Band minimum with Rashba spin–orbit coupling, in a hexagonal lattice with plane group p3

A spin-½ particle in the infinite plane has H = p² + 0.3 p₁σy − 0.3 p₂σx + V, where p₁ and p₂ are the components of −i∇ along ∇x and across it (on the side of ∇y), and

V = −0.4 C₁ + 0.4 C₂
C₁ = sin(2x − y) − sin(x − 2y) − sin(x + y)
C₂ = sin(3x − y) − sin(2x − 3y) − sin(x + 2y)

The coordinates are the phases bᵢ·r of the cell's reciprocal basis, so ∇² = ∂x² + ∂x∂y + ∂y², with energies in units of ħ²b₁²/2m. Reciprocal vectors G = (h, j) have integer entries, and |G|² = h² + hj + j². Bound its least energy E₁ over all Bloch vectors.

Bounds are rounded outwards (lower ones down, upper ones up), and squared distances are rounded up. Percentages come from the printed numbers.

Term by term V ≥ −(0.4×3 + 0.4×3) = −2.4, and subdividing the cell proves V ≥ v = −1.68. First bound E₀, the least energy of p² + V, whose eigenfunction is positive and so fully symmetric.

function | t = p² | mean square
f₁ = 1 | 0 | 1
f₂ = cos x + cos y + cos(x − y) | 1 | 3/2
f₃ = cos(2x − y) + cos(x − 2y) + cos(x + y) | 3 | 3/2
f₄ = sin(2x − y) − sin(x − 2y) − sin(x + y) | 3 | 3/2
f₅ = cos 2x + cos 2y + cos(2x − 2y) | 4 | 3/2
f₆ = sin(3x − y) − sin(2x − 3y) − sin(x + 2y) | 7 | 3/2
f₇ = cos(3x − 2y) + cos(2x + y) + cos(x − 3y) | 7 | 3/2
f₈ = cos 3x + cos 3y + cos(3x − 3y) | 9 | 3/2
f₉ = cos(4x − 2y) + cos(2x − 4y) + cos(2x + 2y) | 12 | 3/2
f₁₀ = cos(4x − 3y) + cos(3x + y) + cos(x − 4y) | 13 | 3/2
f₁₁ = cos 4x + cos 4y + cos(4x − 4y) | 16 | 3/2
f₁₂ = cos(5x − 2y) + cos(3x − 5y) + cos(2x + 3y) | 19 | 3/2

C₁f₁ = f₄
C₂f₁ = f₆
Vf₁ = −0.4 f₄ + 0.4 f₆
C₁f₄ = (3/2) f₁ − f₃ + f₈ − (1/2) f₉
C₂f₄ = (1/2) f₂ − (1/2) f₅ − (1/2) f₇ + (1/2) f₁₀ + (1/2) f₁₁ − (1/2) f₁₂
Vf₄ = −0.6 f₁ + 0.2 f₂ + 0.4 f₃ − 0.2 f₅ − 0.2 f₇ − 0.4 f₈ + 0.2 f₉ + 0.2 f₁₀ + 0.2 f₁₁ − 0.2 f₁₂

Orthogonal to f₁ and f₄, p² + V ≥ t + v ≥ 1 − 1.68 = −0.68. So E = −0.693 is a lower bound if the Schur complement of p² + V − E on f₁ and f₄ is nonnegative. Each other function lowers that by at most the product of its couplings over t + v − E, which leaves [[a, b], [b, c]], with
a = 0.693 − 0.24/6.013 ≥ 0.653
c = 5.5395 − 0.06/0.013 − 0.24/2.013 − 0.06/3.013 − 0.06/6.013 − 0.24/8.013 − 0.06/11.013 − 0.06/12.013 − 0.06/15.013 − 0.06/18.013 ≥ 0.7272
b = −0.6
As a > 0 and ac ≥ b², E₀ ≥ −0.693. From above, f₁ + u f₄ has energy (−1.2 u + 4.5 u²)/(1 + 1.5 u²), and u = 0.13 gives E₀ ≤ −0.077. More functions give −0.11607 ≤ E₀ ≤ −0.11606.

Without V the least energy is min [p² − 0.3 |p|] = −0.0225, so E₁ ≥ −1.7025. Multiplying the minimizing spinor plane wave by that eigenfunction gives E₁ ≤ E₀ − 0.0225 ≤ −0.1385. Completing squares, H = (p₁ + 0.15σy)² + (p₂ − 0.15σx)² − 0.045 + V. A gauge field, even a matrix one, can't bring the kinetic energy below that of the spinor's modulus, so this diamagnetic inequality gives E₁ ≥ E₀ − 0.045 ≥ −0.1611. Or give a share s of p² to the spin terms and the rest to V, and add the two parts' least energies. These rows include the best of s = 0.1, 0.2, …, 0.9:

s | spin part ≥ | lattice part ≥ | E₁ ≥
0.1 | −0.2250 | −0.1294 | −0.3544
0.3 | −0.0750 | −0.1679 | −0.2429
0.5 | −0.0450 | −0.2386 | −0.2836

V's symmetries, with the spin turned to match, and time reversal leave 1/6 of the zone, a triangle with corners Γ = (0, 0), K′ = (2/3, −1/3) and K = (1/3, 1/3). Keep 218 spinor waves, and use H ≥ p² − 0.3 |p| − 1.68 on the rest, with |p| ≥ |G| − max |k|, in a Schur complement at energy 0.4, to get a lower matrix. Cut the domain into cells, and let μ be the lower matrix's least eigenvalue at k, which is at most the lowest band there. For any point c, μ − |k − c|² is concave in k, so its least value at the corners bounds the whole cell. With rounded entries, eight triangles give E₁ ≥ −0.1454:

corners | μ there | c | squared distance to c | least difference
Γ, (1/6, −1/12), (1/12, 1/12) | −0.1192, −0.1401, −0.1401 | (0.12, 0) | 0.0144, 0.0053, 0.0053 | −0.1454
(1/12, 1/12), (1/6, −1/12), (1/6, 1/24) | −0.1401, −0.1401, −0.1386 | (0.12, 0) | 0.0053, 0.0053, 0.0059 | −0.1454
(1/12, 1/12), (1/6, 1/24), (1/6, 1/6) | −0.1401, −0.1386, −0.1223 | (0.11, 0.07) | 0.0006, 0.0025, 0.0181 | −0.1411
(1/6, −1/12), (1/4, 0), (1/6, 1/24) | −0.1401, −0.1309, −0.1386 | (0.17, −0.03) | 0.0031, 0.0097, 0.0050 | −0.1436
(1/6, −1/12), (1/3, −1/6), (1/4, 0) | −0.1401, −0.1223, −0.1309 | (0.19, −0.06) | 0.0017, 0.0167, 0.0108 | −0.1418
(1/6, 1/24), (1/4, 0), (1/6, 1/6) | −0.1386, −0.1309, −0.1223 | (1/6, 1/24) | 0, 0.0053, 0.0157 | −0.1386
(1/6, 1/6), (1/3, −1/6), K | −0.1223, −0.1223, 0.0133 | (0.25, 0) | 0.0209, 0.0209, 0.1459 | −0.1432
(1/3, −1/6), K′, K | −0.1223, 0.0133, 0.0133 | (0.33, −0.05) | 0.0133, 0.0983, 0.1483 | −0.1356

Ritz's value at (7/64, 1/16), found by the bisection below, gives E₁ ≤ −0.140107. The slack is the distance to the best upper bound, as a share of E₀ − E₁ ≈ 0.0240. Now bisect the worst cell repeatedly, each half keeping its parent's bound if that is better. Here the corner values and distances aren't rounded.

method | E₁ ≥ | slack | time
diamagnetic | −0.1611 | 87% | –
sharing, s = 0.3 | −0.2429 | 428% | –
one triangle | −0.1596 | 81% | 64 ms
eight triangles | −0.1453 | 22% | 0.7 s
30 triangles | −0.14074 | 2.6% | 1.9 s
120 triangles | −0.140148 | 0.17% | 7.6 s
500 triangles | −0.140112 | 0.021% | 30 s

So −0.140112 ≤ E₁ ≤ −0.140107. At Γ the band is at least −0.1192, so the minimum isn't there. The spin terms gain between 1.06 and 1.07 times what they do without V. At other couplings:

spin–orbit terms times | E₀ − E₁ | without V | a near-best k
0.5 | [0.0060, 0.0061] | 0.0056 | (0.05, 0.03)
1 | [0.0240, 0.0241] | 0.0225 | (0.11, 0.06)
1.5 | [0.0542, 0.0543] | 0.0506 | (0.19, 0.06)